Bounds on the spin states of ions of spin 1 and 3/2 joined by a ligand at 90°

The cluster has seven orbitals and nine electrons, with model parameters in eV:
- ion A: orbitals d₁ and d₂ at ε = −4.4; U = 4, J = 0.8
- ligand L: orbitals x and y at ε = −6; U = 3, J = 0.6
- ion B: orbitals d₁, d₂ and d₃ at ε = −6.8; U = 4, J = 0.8
Each atom has Σ εᵢnᵢ + U Σ nᵢ↑nᵢ↓, plus Kanamori's (U − 5J/2)nᵢnⱼ − 2J Sᵢ·Sⱼ + J(c†ᵢ↑c†ᵢ↓cⱼ↓cⱼ↑ + h.c.) for each pair of its orbitals. The hopping −t Σσ (c†ᵢσ cⱼσ + h.c.) has t = 0.42 for A(d₁)–L(x), A(d₁)–L(y) and B(d₁)–L(y); t = −0.42 for B(d₁)–L(x).

E(S) is this finite model's lowest energy with total spin S, measured from −34.8 eV, the rounded minimum without hopping. Which spin is lowest, and how much of the Hilbert space does a proof need?

Bounds are rounded outwards (lower ones down, upper ones up, after a tiny safety margin that can shift even round values). Unless stated otherwise, differences and percentages come from the printed numbers, and those marked ≤ are rounded up.

Write n(s) for an atom with n electrons and spin s. The atomic multiplets used below are
- A: 1(1/2) at −4.4; 2(1) at −7.2; 2(0) at −5.6; 3(1/2) at −5.2
- L: 2(1) at −10.8; 2(0) at −9.6 and −8.4; 3(1/2) at −12; 4(0) at −12
- B: 2(1) at −12; 3(3/2) at −15.6; 3(1/2) at −13.2; 4(1) at −13.6; 4(0) at −12

Sort the states of spin S into classes by the multiplet on each atom. If a state's parts have lengths xₖ, then ⟨H⟩ ≥ Σ fₖxₖ² − 2Σ τₖₗxₖxₗ, where fₖ is class k's atomic energy and τₖₗ, for l < k, is the norm of the hopping between two classes. So this comparison matrix's lowest eigenvalue bounds E(S) from below. H also conserves the parity of the electron count in each of {A(d₁), L(x), L(y), B(d₁)}, A(d₂), B(d₂) and B(d₃), so each parity sector can have its own matrix, and E(S) is at least the least of their bounds. Numerically a lowest state lies in (even, odd, odd, odd) for S = 1/2, 3/2 and 5/2. There the matrix has 19 classes for S = 1/2, 14 classes for S = 3/2 and four classes for S = 5/2, of which the table lists the main ones.

class | A L B | f | τ to earlier rows, S = 1/2 | τ to earlier rows, S = 3/2 | τ to earlier rows, S = 5/2 | x² at the bound, S = 5/2 | true weight
1 | 2(1) 4(0) 3(3/2) | 0 | – | – | – | 0.869 | 0.869
2 | 2(0) 4(0) 3(3/2) | 1.6 | no such state | – | no such state | – | –
3 | 2(1) 3(1/2) 4(1) | 2 | 0.594 to 1 | 0.594 to 1 | 0.594 to 1 | 0.064 | 0.064
4 | 3(1/2) 3(1/2) 3(3/2) | 2 | 0.594 to 1 | 0.594 to 1, 0.594 to 2 | 0.594 to 1 | 0.064 | 0.064
5 | 2(1) 4(0) 3(1/2) | 2.4 | 0.594 to 3 | 0.594 to 3 | no such state | – | –
6 | 2(0) 3(1/2) 4(1) | 3.6 | – | 0.594 to 2 | no such state | – | –
7 | 2(1) 3(1/2) 4(0) | 3.6 | 0.594 to 5 | 0.594 to 5 | no such state | – | –
8 | 2(0) 4(0) 3(1/2) | 4 | 0.594 to 6 | no such state | no such state | – | –
9 | 3(1/2) 3(1/2) 3(1/2) | 4.4 | 0.594 to 5, 0.594 to 8 | 0.594 to 5 | no such state | – | –
10 | 1(1/2) 4(0) 4(1) | 4.8 | 0.727 to 3, 0.420 to 6 | 0.727 to 3, 0.420 to 6 | no such state | – | –
11 | 3(1/2) 2(1) 4(1) | 5.2 | 0.594 to 3, 0.343 to 4, 0.514 to 6, 0.594 to 9 | 0.594 to 3, 0.594 to 4, 0.514 to 6, 0.485 to 9 | 0.594 to 3, 0.594 to 4 | 0.003 | 0.003
12 | 3(1/2) 4(0) 2(1) | 5.6 | 0.686 to 4, 0.485 to 9 | 0.686 to 4, 0.485 to 9 | no such state | – | –
13 | 3(1/2) 2(0) 4(1) | 6.4 | 0.514 to 3, 0.485 to 4, 0.297 to 6, 0.343 to 9 | 0.514 to 3, 0.485 to 4, 0.297 to 6, 0.343 to 9 | no such state | – | –
14 | 3(1/2) 2(0) 4(1) | 7.6 | 0.514 to 3, 0.485 to 4, 0.297 to 6, 0.343 to 9 | 0.514 to 3, 0.485 to 4, 0.297 to 6, 0.343 to 9 | no such state | – | –

With their entries unrounded, the whole matrices' lowest eigenvalues are at least −0.36056, −0.38446 and −0.32163. Next, keep all states below a cut in f. Alone they give an upper bound. Keeping their coupling to the rest, whose own block is replaced by floors from its comparison matrix, gives a lower bound. For S = 5/2 the cuts keep 1, 11, 17 and 21 of 21 states. The last row is a verified diagonalization, and the others took 2.0 s in all.

method | E(1/2) | E(3/2) | E(5/2)
classes by charge alone | ≥ −0.6481 | ≥ −0.6478 | ≥ −0.3281
classes by multiplet | ≥ −0.3867 | ≥ −0.4289 | ≥ −0.3281
classes by multiplet and parity | ≥ −0.3606 | ≥ −0.3845 | ≥ −0.3217
cut at 1 eV | [−0.361, 0.001] | [−0.385, 0.001] | [−0.322, 0.001]
cut at 3 eV | [−0.3367, −0.3059] | [−0.3329, −0.3059] | [−0.3217, −0.3059]
cut at 6 eV | [−0.3198, −0.3111] | [−0.3205, −0.3151] | [−0.3217, −0.3216]
cut at 10 eV | [−0.3198, −0.3197] | [−0.3205, −0.3204] | [−0.3217, −0.3216]
all states | [−0.31971, −0.31970] | [−0.32043, −0.32042] | [−0.32163, −0.32162]

For S = 5/2 the multiplet bound in the sector shown is tight to 10⁻⁶ eV before rounding. The ground state is a sextet, and the quartet is 1.19 to 1.21 meV higher. Given its upper bound, the rows down to the cut at 6 eV already exclude the other spins shown. Comparing the bounds by multiplet and parity with each other would wrongly favour S = 3/2. Successive intervals from S = 1/2 are in the ratio 1 : 1.67, where a Heisenberg coupling gives 1 : 5/3 and pure double exchange gives equal ones.

With every hopping scaled, the bound by multiplet and parity and a numerical eigenvector give these brackets.

factor | E(1/2) | E(3/2) | E(5/2) | width/|E(5/2)|
0.25 | [−0.02209, −0.02189] | [−0.02220, −0.02189] | [−0.02191, −0.02190] | ≤0.05%
0.5 | [−0.0888, −0.0857] | [−0.0905, −0.0858] | [−0.08595, −0.08594] | ≤0.02%
1.5 | [−0.829, −0.656] | [−0.913, −0.659] | [−0.66351, −0.66350] | ≤0.01%
2 | [−1.492, −1.061] | [−1.641, −1.066] | [−1.07508, −1.07507] | ≤0.01%